A moment hierarchy for Fe₈ as a sulfide-bridged trigonal prism with both ends capped

Sites 1, 5, 6, 7 are Fe³⁺ (s = 5/2); sites 2, 3, 4, 8 are Fe²⁺ (s = 2). H = Σ J Sᵢ·Sⱼ over 15 bonds (model values, cm⁻¹):
J = 300 on 5–6, 5–7, 6–7
J = 200 on 1–2, 1–3, 1–4, 5–8, 6–8, 7–8
J = 100 on 2–3, 2–4, 2–5, 3–4, 3–6, 4–7
It has 810,000 states and 6 site symmetries. Enclose its ground-state energy E₀.

Bounds are rounded outwards (lower ones down, upper ones up). Gaps and percentages come from the printed bounds.

Luttinger–Tisza. As a matrix, J + diag(μ) ⪰ 0 for μ = 299 on {1}, 248 on {2,3,4}, 368 on {5,6,7} and 162 on {8}. Then H + ½Σ μSᵢ² is a sum of squares, and E₀ ≥ −½Σ μ s(s+1) = −½(299×8.75 + 3×248×6 + 3×368×8.75 + 162×6) ≥ −8856.2. With s² instead, unentangled states have ⟨H⟩ ≥ −6196.4.

Or split H into solvable pieces and their symmetry images, and add up the minima. S(A) sums the spins on the sites A:
  50 S(1,2,3,4)² ≥ 50×(1/2)×(3/2) = 37.5
  100 S(5,6,7,8)² ≥ 100×(1/2)×(3/2) = 75
  100 S₂·S(1,5) ≥ −100×2×(5 + 1) = −1200; likewise S₃·S(1,6) and S₄·S(1,7)
  50 S(5,6,7)² ≥ 50×(1/2)×(3/2) = 37.5
Pairs in several pieces get their full J: 2×100 = 200 on 1–2; 200 + 100 = 300 on 5–6 (and pairs equivalent by symmetry). Subtract the squares' s(s+1) terms, 500×8.75 + 250×6 = 5875. So E₀ ≥ 37.5 + 75 − 3×1200 + 37.5 − 5875 = −9325. Luttinger–Tisza's optimum would make 100 S(5,6,7,8)² ≈ 23, below its minimum.

From above, couple spins of sizes a and b to c (a ⊗ b → c), step by step. In a coupled state Sᵢ acts as gᵢS(A) (projection theorem), with g = 1 at first. Joining A to B adds the energy K times the product S(A)·S(B), where K = Σ J gᵢgⱼ over the bonds between them:
  Align S(3,7) to 9/2: g = 4/9 for s = 2 and 5/9 for s = 5/2.
  Align S(4,6) to 9/2: g = 4/9 for s = 2 and 5/9 for s = 5/2.
  S(3,7) with S(4,6), 9/2 ⊗ 9/2 → 2: product (6 − 24.75 − 24.75)/2 = −21.75, K = 100×(4/9)×(4/9) + 2×100×(4/9)×(5/9) + 300×(5/9)×(5/9) = 13100/81, energy −94975/27; g scales by 1/2 and 1/2.
  S₂ with S(3,4,6,7), 2 ⊗ 2 → 4: product (20 − 6 − 6)/2 = 4, K = 2×100×(2/9) = 400/9, energy 1600/9; g scales by 1/2 and 1/2.
  S₁ with S(2,3,4,6,7), 5/2 ⊗ 4 → 3/2: product (3.75 − 8.75 − 20)/2 = −12.5, K = 200×(1/2) + 2×200×(1/9) = 1300/9, energy −16250/9; g scales by (8.75 − 12.5)/3.75 = −1 and 2.
  S(1,2,3,4,6,7) with S₈, 3/2 ⊗ 2 → 7/2: product (15.75 − 3.75 − 6)/2 = 3, K = 2×200×(5/18) = 1000/9, energy 1000/3; g scales by (3.75 + 3)/15.75 = 3/7 and 4/7.
  S(1,2,3,4,6,7,8) with S₅, 7/2 ⊗ 5/2 → 1: product (2 − 15.75 − 8.75)/2 = −11.25, K = 100×(3/7) + 2×300×(5/42) + 200×(4/7) = 1600/7, energy −18000/7.
So E₀ ≤ −94975/27 + 1600/9 − 16250/9 + 1000/3 − 18000/7 < −7383.4, with S = 1.

Matrix-product states of spin 1 keeping 10, 30 and 94 multiplets (3 s) certify E₀ ≤ −7673.2, −7760.9 and −7773.1. From below, minimize ⟨H⟩ over moments that obey ⟨O†O⟩ ≥ 0 for O in a growing span of operators, and two commutator conditions that any ground state meets. Quadratics are Sᵢ·Sⱼ, Sᵢ×Sⱼ and the symmetric traceless tensors SᵢᵃSⱼᵇ (also with i = j). Gaps are relative to the best trial energy, −7773.1:
  the identity and the 8 spins, which is Luttinger–Tisza with the best μ (9 moments, <0.1 s): E₀ ≥ −8842.1, gap 14%
  + quadratics on the 15 bonds (78 moments, <0.1 s): E₀ ≥ −8034.8, gap 3.4%
  + quadratics on 27 pairs within distance 2 (100 moments, 0.2 s): E₀ ≥ −7959.0, gap 2.4%
  + quadratics on all 28 pairs (100 moments, 0.2 s): E₀ ≥ −7938.3, gap 2.1%
  + ⟨[H, Sᵢ·Sⱼ×Sₖ]⟩ = 0 (100 moments, 0.2 s): E₀ ≥ −7930.6, gap 2.0%
  + ⟨[O†, [H, O]]⟩ ≥ 0 (100 moments, 0.8 s): E₀ ≥ −7912.2, gap 1.8%
  + Sᵢ(Sⱼ·Sₖ) and Sᵢ·Sⱼ×Sₖ on connected sites (556 moments, 2 s): E₀ ≥ −7814.1, gap 0.53%
So −976.77 ≤ E₀/8 ≤ −971.63. Entanglement gains at least −6196.4 + 7773.1 = 1576.7 cm⁻¹, and the enclosure's width, 41, is 2.6% of that.

The quadratics gain 903.8 in reaching −7938.3. That bound falls to −8058.4 (13% of the gain lost) without Sᵢ·Sⱼ, falls to −8757.0 (91% of the gain lost) without Sᵢ×Sⱼ and falls to −7944.3 (under 1% of the gain lost) without the tensors.

Uncertified mean ⟨Sᵢ·Sⱼ⟩ in the last relaxation (trial state in brackets), for 25 of the 28 pairs:
  distance 1: −3.76 (−3.56) on 3 pairs like 1–2, −0.13 (−0.40) on 3 pairs like 2–3, −5.07 (−5.15) on 3 pairs like 2–5, −3.41 (−3.32) on 3 pairs like 5–6, −1.56 (−1.64) on 3 pairs like 5–8
  distance 2: 1.26 (1.40) on 3 pairs like 1–5, 1.32 (1.33) on 6 pairs like 2–6
  distance 3: −4.09 (−4.50) on 1–8
The pieces' gap of 20% arises as the trial state's unrounded correlations give 50 S(1,2,3,4)² ≈ 149 against 37.5, 100 S(5,6,7,8)² ≈ 248 against 75, 100 S₂·S(1,5) ≈ −871 against −1200 and 50 S(5,6,7)² ≈ 316 against 37.5.

With ⟨H⟩ at most the trial energy, quadratics and commutators certify that in any ground state ⟨Sᵢ·Sⱼ⟩, averaged over the 3 pairs like 2–3, is in [−1.34, 1.5], which leaves its sign open. Likewise S(S+1) ≤ 10.2, so the total spin is at most 2.